Exactly solvable pieces for the SU(3) Heisenberg model on the pendant-spin trellis lattice, J = (1, 1, 1, 1)

SU(3) spins, each with three colours, sit on the infinite trellis lattice with one extra site hanging from every site. Its 2D cell has four sites (A1, A2, B1, B2), and A1(1,0) is A1 shifted by (1,0) cells. Each cell's seven bonds form four symmetry classes:
class 1, J₁ = 1: A1–A1(1,0), A2–A2(1,0) (making chains)
class 2, J₂ = 1: A1–A2, A1–A2(1,0) (making chains)
class 3, J₃ = 1: A1–A2(0,1) (making dimers)
class 4, J₄ = 1: A1–B2, A2–B1 (to the pendant sites, making dimers)
H = Σ J Pᵢⱼ counts each bond once, and Pᵢⱼ swaps two sites' colours. Bound the ground-state energy per site, e.

Let pₖ be the mean of ⟨P⟩ over class k. The classes have 1/2, 1/2, 1/4 and 1/2 bonds per site, so e = (1/2)p₁ + (1/2)p₂ + (1/4)p₃ + (1/2)p₄. An operator inequality on a small piece, averaged over its symmetry copies, constrains p₁, p₂, p₃ and p₄ in any state. Minimizing e under such constraints gives a lower bound. A piece's sites are numbered as listed. The sum C of all swaps within a set equals Σ (column − row) over the boxes of its Young diagram, which has at most three rows, and subsets' diagrams combine by the Littlewood–Richardson rule. Diagrams are given by row lengths, in the order of the C terms.

Single bonds allow −1 ≤ p₁, p₂, p₃, p₄ ≤ 1, so e ≥ −7/4, with the optimum p = (−1, −1, −1, −1).

Stars.
(a) On the six-arm star {A1, A2, B2, A1(1,0), A1(−1,0), A2(1,0), A2(0,1)}, P₁₂+P₁₃+P₁₄+P₁₅+P₁₆+P₁₇ = C(1…7) − C(2…7) has minimum −2, at [3,3,1] [3,3] (C = 1, 3), [4,2,1] [4,2] (C = 3, 5) and [5,1,1] [5,1] (C = 7, 9), and next −1. Its bonds 1–4, 1–5 (class 1), 1–2, 1–6 (class 2), 1–7 (class 3) and 1–3 (class 4) give 2p₁ + 2p₂ + p₃ + p₄ ≥ −2, which the last optimum's −6 violates.
By p₄ ≥ −1 and (a), e = (1/4)p₄ + (1/4)(2p₁ + 2p₂ + p₃ + p₄) ≥ −1/4 − 1/2 = −3/4, now at p = (−1/2, 0, 0, −1).

Simplices gain nothing, as p = (−1/2, 0, 0, −1) still satisfies the one inequality kept for these pieces: p₁ + 2p₂ ≥ −3, from equal weights on the triangle {A1, A2, A2(1,0)}.

Complete multipartite pieces.
(b) On the square {A1, A2, A1(−1,0), A2(1,0)} (opposite corners first), P₁₃+P₁₄+P₂₃+P₂₄ = C(1…4) − C(3,4) − C(1,2) has minimum −2, at [2,1,1] [2] [1,1] (C = −2, 1, −1) and [2,2] [2] [2] (C = 0, 1, 1), up to swapping like groups of sites, and next 0, for example at [2,1,1] [1,1] [1,1] (C = −2, −1, −1). Its bonds 1–3, 2–4 (class 1) and 1–4, 2–3 (class 2) give 2p₁ + 2p₂ ≥ −2, which the last optimum's −1 satisfies.
They gain nothing, as p = (−1/2, 0, 0, −1) still satisfies both inequalities kept for these pieces. The other is 2p₁ + 2p₃ ≥ −2, from equal weights on the square {A1, A2(1,1), A1(1,0), A2(0,1)} (opposite corners first).

Pieces with weighted inner bonds.
(c) On the 5-site piece {A1, B2, A2(1,0), A2, A1(1,0)}, 2(P₃₄+P₃₅) + P₁₂+P₁₃+P₁₄+P₁₅ = C(1…5) − C(2…5) + 2C(3…5) − 2C(4,5) has minimum −4, at [2,2,1] [2,1,1] [1³] [1,1] (C = −2, −2, −3, −1), [2,2,1] [2,2] [2,1] [2] (C = −2, 0, 0, 1) and [3,1,1] [3,1] [2,1] [2] (C = 0, 2, 0, 1), and next −2. Its bonds 1–5, 3–4 (class 1), 1–3, 1–4, 3–5 (class 2) and 1–2 (class 4), counted with their weights, give 3p₁ + 4p₂ + p₄ ≥ −4, which the last optimum's −5/2 satisfies.
They gain nothing, as p = (−1/2, 0, 0, −1) still satisfies all 36 inequalities kept for these pieces. The others aren't listed here.

Trial states give upper bounds.
A group of n sites, antisymmetrized in n colours, has P = −1 inside. Between groups of n and m sites with s colours in common, ⟨P⟩ = s/(nm).
Colour {A1, B2} with 1,2, {A2, B1} with 1,3, {A1(0,1), B2(0,1)} with 1,3, {A2(0,1), B1(0,1)} with 2,3, {A1(0,2), B2(0,2)} with 2,3 and {A2(0,2), B1(0,2)} with 1,2, and repeat by (3,0) and (1,−1). Then p₁ = 1/4, p₂ = 1/4, p₃ = 1/4 and p₄ = −1, so e ≤ −3/16 = −0.1875.
Random colours have e = 7/12, and the trial state gains 37/48 on that.

Each row keeps the pieces above it, except in the last column. Gaps run from the exact fractions above to the −3/16 of the trial state, relative to that gain.
pieces added | inequalities kept for these pieces (the strongest for each left side) | e ≥ | gap | e ≥ from these and single bonds
single bonds | 8 | −1.7500 | 203% | −1.7500
stars | 28 | −0.7500 | 73% | −0.7500
simplices | 1 | −0.7500 | 73% | −1.7500
complete multipartite pieces | 2 | −0.7500 | 73% | −1.2500
pieces with weighted inner bonds | 36 | −0.7500 | 73% | −1.2500
The last column also rests on:
  for complete multipartite pieces, e = (1/4)p₃ + (1/2)p₄ + (1/4)(2p₁ + 2p₂) ≥ −1/4 − 1/2 − 1/2 = −5/4
  for pieces with weighted inner bonds, e = (1/8)p₁ + (1/4)p₃ + (3/8)p₄ + (1/8)(3p₁ + 4p₂ + p₄) ≥ −1/8 − 1/4 − 3/8 − 1/2 = −5/4
Of the inequalities kept in all rows together, 62 aren't printed above, as no bound in the table needs them.

So −0.7500 ≤ e ≤ −0.1875. The trial state leaves slack 0 in p₄ ≥ −1 and 9/4 in (a). Multiplied by 1/4 and 1/4, that is 0% and 100% of the gap of 9/16.

With unweighted pieces alone, the bound depends on the number of colours as follows:
colours | inequalities that decide | e ≥
2 | 2p₁ + p₄ ≥ −1 (three-arm star); 2p₂ + p₃ + p₄ ≥ −1 (four-arm star) | −1/2
3 | p₄ ≥ −1 (bond); 2p₁ + 2p₂ + p₃ + p₄ ≥ −2 (six-arm star) | −3/4
4 | p₄ ≥ −1 (bond); 2p₁ + 2p₂ + p₃ + p₄ ≥ −3 (six-arm star) | −1
5 | p₄ ≥ −1 (bond); 2p₁ + 2p₂ + p₃ + p₄ ≥ −4 (six-arm star) | −5/4
6 | p₄ ≥ −1 (bond); 2p₁ + 2p₂ + p₃ + p₄ ≥ −5 (six-arm star) | −3/2
8 | p₁ ≥ −1 (bond); p₂ ≥ −1 (bond); p₃ ≥ −1 (bond); p₄ ≥ −1 (bond) | −7/4